14 repelling beads joined by 17 springs into two beads bridged by strands of 2, 2, 4, 4 and 5 springs

Classical beads a to n move in a plane. Each of the springs ab, ag, bc, be, bj, bn, cd, de, df, dh, dk, fg, hi, ij, kl, lm, mn has the energy r²/2, and each of the 91 pairs of beads adds 1/r³, r being their distance. Springs can cross. Enclose the lowest energy E₀.

Bounds are rounded outwards (lower ones down, upper ones up), the best c down, and energies in other dimensions up. Unless stated otherwise, gaps come from the printed bounds.

For any w > 0, 1/r³ ≥ m(w) − wr²/2 with m = (5/2)(w/3)^(3/5), and equality at w = 3/r⁵. Giving each pair a weight w leaves Σ m(w) plus a quadratic form in the positions, with the matrix Ω = L − L(w), where L is the springs' graph Laplacian and L(w) that of the weights. So Ω ⪰ 0 proves E₀ ≥ Σ m(w).

Equal weights. The degrees are 2, 5, 2, 5, 2, 2, 2, 2, 2, 2, 2, 2, 2, 2, and det(λ − L) = λ(λ − 1)(λ − 2)²(λ² − 4λ + 2)(λ³ − 11λ² + 36λ − 34)(λ⁵ − 14λ⁴ + 67λ³ − 136λ² + 112λ − 28). Its lowest nonzero root, 0.4345, must cover the eigenvalue 14w of L(w), so w = 0.03103 (rounded down) and E₀ ≥ 14.64.

Paths. There are 17, 30, 29, 15 pairs at graph distances D = 1, 2, 3, 4. Try w = c/D⁵. By Cauchy–Schwarz a pair's r² is at most D times the sum of r² along a shortest path, so it loads each spring there by c/D⁴, shared equally among such paths. The loads, divided by c, are
bn dk: 1 + 5/16 + 8/81 + 6/256 = 1.4347
ab bj df dh: 1 + 5/16 + 6/81 + (9/2)/256 = 1.4042
bc be cd de: 1 + 4/16 + (13/3)/81 + (11/6)/256 = 1.3107
kl mn: 1 + 2/16 + 6/81 + 4/256 = 1.2147
ag fg hi ij: 1 + 2/16 + (11/3)/81 + (8/3)/256 = 1.1807
lm: 1 + 2/16 + 3/81 + 4/256 = 1.1777
Loads up to 1 keep Ω ⪰ 0, so c ≈ 0.6970. The unrounded c gives m ≈ 1.0414, 0.1302, 0.0386, 0.0163 and E₀ ≥ 22.97. Testing Ω directly allows c = 0.7967, for 24.88.

Free weights. E is convex in the Gram matrix of the beads, so its minimum in 13 dimensions is easy to find, and its unrounded distances give the best w, here rounded down.
pairs | D | r | w | m | r in 2D
ab bj df dh | 1 | 1.426 | 0.508 | 0.86136 | 1.38–2.34
ag fg hi ij | 1 | 1.333 | 0.713 | 1.05565 | 1.29–1.32
bc be cd de | 1 | 1.389 | 0.579 | 0.93170 | 1.12–1.30
bn dk | 1 | 1.429 | 0.503 | 0.85626 | 1.51
kl mn | 1 | 1.335 | 0.707 | 1.05031 | 1.38
lm | 1 | 1.323 | 0.738 | 1.07771 | 1.37
ac ae cf ch cj ef eh ej | 2 | 2.148 | 0.0655 | 0.25201 | 1.32–2.66
af hj | 2 | 2.200 | 0.0582 | 0.23476 | 1.86
aj fh | 2 | 2.350 | 0.0418 | 0.19247 | 3.06
an fk hk jn | 2 | 2.385 | 0.0388 | 0.18406 | 2.18–3.74
bd | 2 | 1.945 | 0.107 | 0.33830 | 2.00
bg bi dg di | 2 | 2.381 | 0.0392 | 0.18520 | 2.12–3.51
bm dl | 2 | 2.510 | 0.0301 | 0.15805 | 2.57
ce | 2 | 1.744 | 0.185 | 0.46986 | 1.34
ck cn ek en | 2 | 2.215 | 0.0562 | 0.22988 | 1.59–2.43
km ln | 2 | 2.334 | 0.0433 | 0.19659 | 2.44
ad bf bh dj | 3 | 2.513 | 0.0299 | 0.15742 | 1.67–3.28
ai fi gh gj | 3 | 3.197 | 0.00898 | 0.07650 | 2.64–4.37
am fl hl jm | 3 | 3.396 | 0.00664 | 0.06382 | 3.54–4.41
bk dn | 3 | 2.726 | 0.0199 | 0.12330 | 2.86
bl dm | 3 | 2.979 | 0.0127 | 0.09418 | 3.06
cg ci eg ei | 3 | 2.516 | 0.0297 | 0.15679 | 2.40–3.36
cl cm el em | 3 | 2.807 | 0.0172 | 0.11298 | 1.85–3.13
gk gn ik in | 3 | 3.337 | 0.00725 | 0.06728 | 3.35–4.78
kn | 3 | 2.769 | 0.0184 | 0.11764 | 2.96
ah fj | 4 | 3.219 | 0.00868 | 0.07495 | 1.33–4.45
ak fn hn jk | 4 | 3.432 | 0.00629 | 0.06178 | 3.17–4.24
al fm hm jl | 4 | 3.800 | 0.00378 | 0.04552 | 4.19–4.31
gi | 4 | 3.592 | 0.00501 | 0.05390 | 3.92
gl gm il im | 4 | 4.015 | 0.00287 | 0.03858 | 4.62–5.17
Ω has the diagonal 0.445, 2.015, 0.189, 2.015, 0.189, 0.445, 0.393, 0.445, 0.393, 0.445, 0.491, 0.408, 0.408, 0.491, and exact elimination finds only the positive pivots 0.445, 1.47, 0.1, 0.407, 0.007, 0.282, 0.001, 0.242, 0.101, 0.003, 0.08, 0.01, 0.005. So E₀ ≥ 26.94. Weights of 14 digits (0.02 s) give 26.96, and with the best of 150 descents in 2D,
26.96 ≤ E₀ ≤ 31.35.

Relative to the upper bound, the gap is 53% with equal weights, 27% with paths, 21% with the best c and 14% with free weights. The relaxed optimum spans 5 dimensions (numerically), with Σx² = 19.4, 12.0, 11.4, 1.52, 1.52 along its principal axes. The trial has Σx² = 31.4, 25.8. Of the gap, from unrounded values, 7.8% is the quadratic form Ω, and the tangents lose 92.2%, led by the rows of ab (27.7%), ac (13.7%) and ah (8.6%). The best energies found in 1D (84.86) and in 3D (27.44) obey the same bound.